Closed-form bounds for a C₂₄H₁₆ non-Kekulé diradical with five hexagons in the Hubbard model

The molecule is C₂₄H₁₆, with the SMILES [CH2]c1cc2cccc3ccc4ccc([CH]c5ccccc5)c1c4c32. Its 24 carbons, numbered in that order, have one π orbital each, and the 28 bonds are 1–2–…–21, 22–23–24, 2–22, 4–24, 8–24, 11–23, 14–22 and 16–21. The Hamiltonian is H = −t Σ hᵢⱼ + U Σ nᵢ↑nᵢ↓, where hᵢⱼ = Σσ (c†ᵢσ cⱼσ + h.c.) hops along a bond. Here t = 1 and U = 8, so energies are in units of t.

We bracket E₀, the lowest energy of this finite lattice model with 24 π electrons, from the bond graph and its spectrum. Working figures are rounded, while bounds come from interval arithmetic.

Bounds are rounded outwards (lower ones down, upper ones up), and working figures to the nearest. Gaps and percentages come from the printed bounds.

The graph is bipartite, with the 13 atoms 1, 3, 5, 7, 9, 11, 13, 15, 17, 19, 21, 22 and 24 on one sublattice and 11 on the other, so by Lieb's theorem the ground state has spin 1. Its adjacency matrix A has two zero eigenvalues, and the others are ±x, where y = x² solves y¹¹ − 28y¹⁰ + 337y⁹ − … − 1049 = 0. So x = 2.57439, 2.19290, 2.00638, 1.89108, 1.53253, 1.32413, 1.19510, 1.11096, 1, 0.89856 and 0.62457. Dropping the repulsion gives E₀ ≥ −2Σx ≥ −32.702.

At half filling the repulsion equals 4Σ(nᵢ − 1)². Give each atom all of its repulsion and half of each hop. Its d neighbours act as one orbital with hopping √d/2, so that star's lowest energy is 2 − √(4 + d). With one of degree 1, 14 of degree 2 and nine of degree 3, E₀ ≥ −0.2361 − 14×0.4495 − 9×0.6458 = −12.3413.

Langer and Mattis's bound splits H − 48 by spin, into two copies of Tσ + 2Σsᵢ(nᵢσ − ½), where Tσ is one spin's hopping and sᵢ = 2nᵢ,−σ − 1 = ±1 is conserved. With s the diagonal matrix of those signs, each is at least −½tr√(A² + 4 − 2(As + sA)). Changing sign on one sublattice reverses only the last term, so by concavity it can be dropped:
E₀ ≥ 48 − tr√(A² + 4) ≈ 48 − 2(3.2600 + 2.9680 + 2.8329 + 2.7525 + 2.5197 + 2.3986 + 2.3299 + 2.2878 + 2.2361 + 2.1926 + 2.0953) − 2×2 = −11.7468, and the certified bound is E₀ ≥ −11.747.

For upper bounds, let the two spins fill the negative levels of −A with opposite staggered potentials ±Δ. At Δ = 3.7, with ω = √(x² + Δ²), each eigenvalue ±x contributes −x²/ω to the hopping energy and Δ/ω to the total staggered moment.

x | eigenvalues | ω | x²/ω | Δ/ω
2.57439 | 2 | 4.50749 | 1.47033 | 0.82086
2.19290 | 2 | 4.30102 | 1.11806 | 0.86026
2.00638 | 2 | 4.20899 | 0.95642 | 0.87907
1.89108 | 2 | 4.15526 | 0.86064 | 0.89044
1.53253 | 2 | 4.00483 | 0.58645 | 0.92388
1.32413 | 2 | 3.92980 | 0.44616 | 0.94152
1.19510 | 2 | 3.88822 | 0.36733 | 0.95159
1.11096 | 2 | 3.86319 | 0.31949 | 0.95776
1.00000 | 2 | 3.83275 | 0.26091 | 0.96536
0.89856 | 2 | 3.80755 | 0.21206 | 0.97175
0.62457 | 2 | 3.75234 | 0.10396 | 0.98605
0.00000 | 2 | 3.70000 | 0.00000 | 1.00000

The hopping energy is −13.40362, and the moment per atom is m = 0.929045. Each atom's double occupancy is (1 − mᵢ²)/4, and uneven moments only lower the total, so this spin-density wave's repulsion is at most 48(1 − m²) ≈ 6.57002, and E₀ ≤ −6.833. A self-consistent unrestricted determinant reaches −6.845, with |n↑ − n↓| = 0.97 (1), 0.94 (3, 5, 6, 7, 9, 10, 12, 13, 15, 17, 18, 19, 20, 21) and 0.91 (2, 4, 8, 11, 14, 16, 22, 23, 24) on the atoms in brackets.

A product of singlets puts the six-electron ground state on the hexagons {4, 5, 6, 7, 8, 24}, {11, 12, 13, 14, 22, 23} and {16, 17, 18, 19, 20, 21} (at most −2.0481 each) and the two-electron one on 2–3 and 9–10 (4 − √20 = −0.4721 each), and leaves one electron on each of atoms 1 and 15. The other eight bonds average to zero, so E₀ ≤ −7.088.

With the product of singlets, −11.747 ≤ E₀ ≤ −7.088, a gap of 66% of that state's binding energy from separate atoms. The ground state is also a trial state at any other U′, with energy E₀ + (U′ − 8)D, where D = Σ⟨nᵢ↑nᵢ↓⟩. Langer and Mattis's bound is −20.603 at U′ = 3 and −4.292 at U′ = 25.5, so (−4.292 + 7.088)/17.5 ≤ D ≤ (−7.088 + 20.603)/5. The mean double occupancy D/24 therefore lies between 0.006 and 0.113.